Rotational levels of ³⁵Cl¹⁹F up to J = 80

For the ¹Σ⁺ state of ³⁵Cl¹⁹F, let ρ = r/(1.638 Å) > 0 be the scaled bond length and z = 1 − 1/ρ. At rotational quantum number J, in cm⁻¹,

H_J = 0.5104(−d²/dρ² + J(J + 1)/ρ²) + V, V = 295900z² − 334000z³ − 486000z⁴ − 1082000z⁵ + 11000000z⁶.

The constant B = 0.5104 belongs to the reduced mass 12.31 u. V was fitted to CCSD(T)/def2-TZVPP energies from 1.44 to 1.98 Å (rms error 5 cm⁻¹ about its unrounded minimum) and made to keep a single well outside that range; the rounded numbers define H_J.

Bound the lowest eigenvalue E(J) for J ≤ 80, and the rotational constant B₀ = 0.5104⟨1/ρ²⟩ of the J = 0 state. All claims are about this model, not about experiment.

Bounds, including the coefficients of linear ones, the range of B₀'s percentage change and any figure marked "at least", are rounded outwards (lower ones down, upper ones up). Gaps and percentages come from the printed numbers.

By Sturm's theorem V ≥ 208000(z − 0.0004)² − 0.12 for all z < 1. The right side is Kratzer's potential, 208000/ρ² − 415833.6/ρ + 207833.5. Its 1/ρ² term joins the centrifugal one, leaving a Coulomb problem at any J. With g = 208000/0.5104 = 407523.511 and n = ½ + √(g + (J + ½)²),

E(J) ≥ 208000·0.9996²·(1 − g/n²) − 0.12.

At J = 0, n = 638.875877 and E ≥ 325.1; at J = 80, n = 643.931240 and E ≥ 3570.6. The curve 207000z², also under V and with its own g = 405564.263, gives a lower bound β on the next level when n is raised by 1.

Trial functions ρ^p exp(−bρ) have rational moments. For J = 0 take p = 758.86 and b = 757, so that (1517.72 − k)⟨zᵏ⁺¹⟩ = (3.72 − 2k)⟨zᵏ⟩ + k⟨zᵏ⁻¹⟩ and ⟨z⟩ = 0.00245, ⟨z²⟩ = 0.000662097, ⟨z³⟩ = 3.112×10⁻⁶, ⟨z⁴⟩ = 1.31×10⁻⁶, ⟨z⁵⟩ = 4.53×10⁻⁹ and ⟨z⁶⟩ = 4.30×10⁻⁹. The kinetic energy is 0.5104·757²/1516.72 = 192.840 and ⟨V⟩ = 195.915 − 1.039 − 0.635 − 0.005 + 0.047. The sum ε, rounded up below, is an upper bound, and with the variance σ² Temple's lower bound is ε − σ²/(β − ε).

J | Kratzer's bound | p | b | ε | σ² | β | Temple's bound
0 | 325.1 | 758.86 | 757 | 387.13 | 199 | 971.8 | 386.78
20 | 538.6 | 758.4 | 756 | 600.43 | 200 | 1184.4 | 600.08
40 | 1156.2 | 756 | 752 | 1218.26 | 203 | 1799.6 | 1217.90
60 | 2170.8 | 752.66 | 746 | 2235.41 | 208 | 2810.1 | 2235.04
80 | 3570.6 | 747.3 | 737 | 3643.26 | 217 | 4204.3 | 3642.86

At J = 80 the gap between the bounds, relative to the rotational energy 3256, is 2.2% with Kratzer's curve (200 ms) and 0.012% with Temple's (60 ms, given β). Mixing in the powers ρ^(p−2) to ρ^(p+2) gives [3643.15310, 3643.15334], or 7.4×10⁻⁶% (4 ms, given β, p and b), and with ρ^(p−4) to ρ^(p+4) the gap is 3.1×10⁻⁸% (7 ms). Those nine functions give 387.036157 ≤ E(0) ≤ 387.036158, 600.339958 ≤ E(20) ≤ 600.339959, 1218.163794 ≤ E(40) ≤ 1218.163795, 2235.311513 ≤ E(60) ≤ 2235.311515 and 3643.153298 ≤ E(80) ≤ 3643.153299.

H_J is linear in λ = J(J + 1), so E is a minimum of linear functions and concave in λ. It lies above the chord from λ = 0 to 6480, and below the line given by the J = 0 trial function, whose ⟨1/ρ²⟩ is 1514²/(1517.72·1516.72). For all 81 values of J at once,

387.036 + 0.502487λ ≤ E(J) ≤ 387.13 + 0.508236λ.

At J = 40 (λ = 1640) this reads 1211.11468 ≤ E ≤ 1220.63704. The chord loses 7.0 there, against 62 for Kratzer's curve.

B₀ is the slope at λ = 0, so it lies between the slopes of the chords on either side. The operator is just as well defined for the unphysical λ = ±¼. Thirteen functions give E ≥ 386.909097540 at λ = −¼, E ≤ 387.036157138 at 0 and E ≥ 387.163216623 at ¼, so 0.50823794 ≤ B₀ ≤ 0.50823840. Zero-point motion thus changes the rotational constant of ³⁵Cl¹⁹F by −0.4237% to −0.4235%. Dunham's first-order estimate, with ω = 2√(0.5104·295900) and a₁ = −334000/295900 − 2, is B + 3B²(1 + a₁)/ω = 0.5082595, too high by at least 2.1×10⁻⁵.

Concavity also makes the rigid rotor E(0) + B₀λ an upper bound. Its certified excess, beside the usual centrifugal estimate (0.5104²/295900)λ², is:

J | excess | estimate
20 | [0.15613, 0.15633] | 0.155301
40 | [2.38258, 2.38334] | 2.3679
60 | [11.8755, 11.8772] | 11.7934
80 | [37.2647, 37.2677] | 36.968

At J = 80 the estimate is too low by at least 0.29.

Gaps and ratios use the printed bounds unless stated. Intermediate decimals and uncertified values are each rounded from full precision.